Adding strictly correlated electrons to 5 sites of a kagome lattice

A finite lattice model has any number of electrons, at most one per site. Along two unit vectors at 60°, the sites are A (1,0), B (1,1), C (2,1), D (0,3), E (1,3). The Coulomb pair energy 100/r is rounded to w = 100, 58, 50, 38, 33 at squared distances r² = 1, 3, 4, 7, 9. For 0 ≤ x ≤ 1 the mean occupations are ρ = A 0.6, B 0.9, C 0.9, D x, E x. A plan is a mixture of configurations (lists of occupied sites) with these means, and V(x) is the least mean repulsion of any plan.

The pair energies are
    B   C  D   E
A 100  58 38  33
B     100 58  50
C         50  58
D            100

Lower bounds. For a potential u on the sites, let c be the least of repulsion minus summed u over the 32 configurations. Averaging over a plan gives V(x) ≥ c + Σ u_i ρ_i(x), a line of slope u_D + u_E. Each u below is optimal at the stated x, and a configuration that attains c is in brackets.
1. At x = 0, u = (158, 200, 158, 88, 83) has c = 258 − 516 = −258 (ABC) and Σuρ = 417 + 171x, so V ≥ 159 + 171x.
2. At x = 1, u = (229, 308, 266, 246, 241) has c = 645 − 1290 = −645 (ABCDE) and Σuρ = 654 + 487x, so V ≥ 9 + 487x.
3. Lines 1 and 2 cross at x ≈ 0.47, where u = (191, 253, 216, 141, 141) has c = 399 − 801 = −402 (ABCE) and Σuρ = 536.7 + 282x, so V ≥ 134.7 + 282x.
4. Lines 1 and 3 cross at x ≈ 0.22, where u = (158, 220, 183, 108, 108) has c = 258 − 561 = −303 (ABC) and Σuρ = 457.5 + 216x, so V ≥ 154.5 + 216x.
5. Lines 2 and 3 cross at x ≈ 0.61, where u = (196, 275, 233, 213, 208) has c = 404 − 917 = −513 (ABCD) and Σuρ = 574.8 + 421x, so V ≥ 61.8 + 421x.
6. Lines 3 and 5 cross at x ≈ 0.52, where u = (196, 258, 216, 196, 191) has c = 404 − 866 = −462 (ABCD) and Σuρ = 544.2 + 387x, so V ≥ 82.2 + 387x.

Upper bounds. At both ends, and wherever the highest line changes, a plan attains it:
x = 0: 0.4 ABC + 0.4 BC + 0.1 AB + 0.1 AC costs 0.4·258 + 0.4·100 + 0.1·100 + 0.1·58 = 159.
Lines 1 and 4, x = 4.5/45 = 0.1: 0.4 ABC + 0.4 BC + 0.1 ABE + 0.1 ACD costs 0.4·258 + 0.4·100 + 0.1·183 + 0.1·146 = 176.1.
Lines 4 and 3, x = 19.8/66 = 0.3: 0.4 ABC + 0.2 BCD + 0.2 BCE + 0.1 ABE + 0.1 ACD costs 0.4·258 + 0.2·208 + 0.2·208 + 0.1·183 + 0.1·146 = 219.3.
Lines 3 and 6, x = 52.5/105 = 0.5: 0.4 ABCE + 0.4 BCD + 0.1 ABE + 0.1 ACD costs 0.4·399 + 0.4·208 + 0.1·183 + 0.1·146 = 275.7.
Lines 6 and 5, x = 20.4/34 = 0.6: 0.4 ABCE + 0.4 BCD + 0.1 ABDE + 0.1 ACDE costs 0.4·399 + 0.4·208 + 0.1·379 + 0.1·337 = 314.4.
Lines 5 and 2, x = 52.8/66 = 0.8: 0.4 BCDE + 0.2 ABCD + 0.2 ABCE + 0.1 ABDE + 0.1 ACDE costs 0.4·416 + 0.2·404 + 0.2·399 + 0.1·379 + 0.1·337 = 398.6.
x = 1: 0.4 ABCDE + 0.4 BCDE + 0.1 ABDE + 0.1 ACDE costs 0.4·645 + 0.4·416 + 0.1·379 + 0.1·337 = 496.
Mixing neighbouring plans attains it in between, so V is exact throughout. Its greatest sag below its end-to-end chord is 51.8, and relative to that the largest gap was 55% with 2 lines, 24% with 3 or 4 and 5.0% with 5.

At a kink two potentials are optimal, so their difference stops a combination of counts n from fluctuating:
x | slope | in every optimal plan
0.1 | 171 → 216 | 5n(CE) + 4n(BD) = 9
0.3 | 216 → 282 | n(ABCDE) = 3
0.5 | 282 → 387 | 11n(D) + 10n(E) + n(AB) = 12, and also n(DE) = 1
0.6 | 387 → 421 | n(BCDE) = 3
0.8 | 421 → 487 | n(ABCDE) = 4
For any bias b between 282 and 387, V(x) − bx is least at x = 0.5. Of the slope's overall rise of 316, the kinks where the total number is sharp carry 66 at x = 0.3 (three electrons) and 66 at x = 0.8 (four electrons).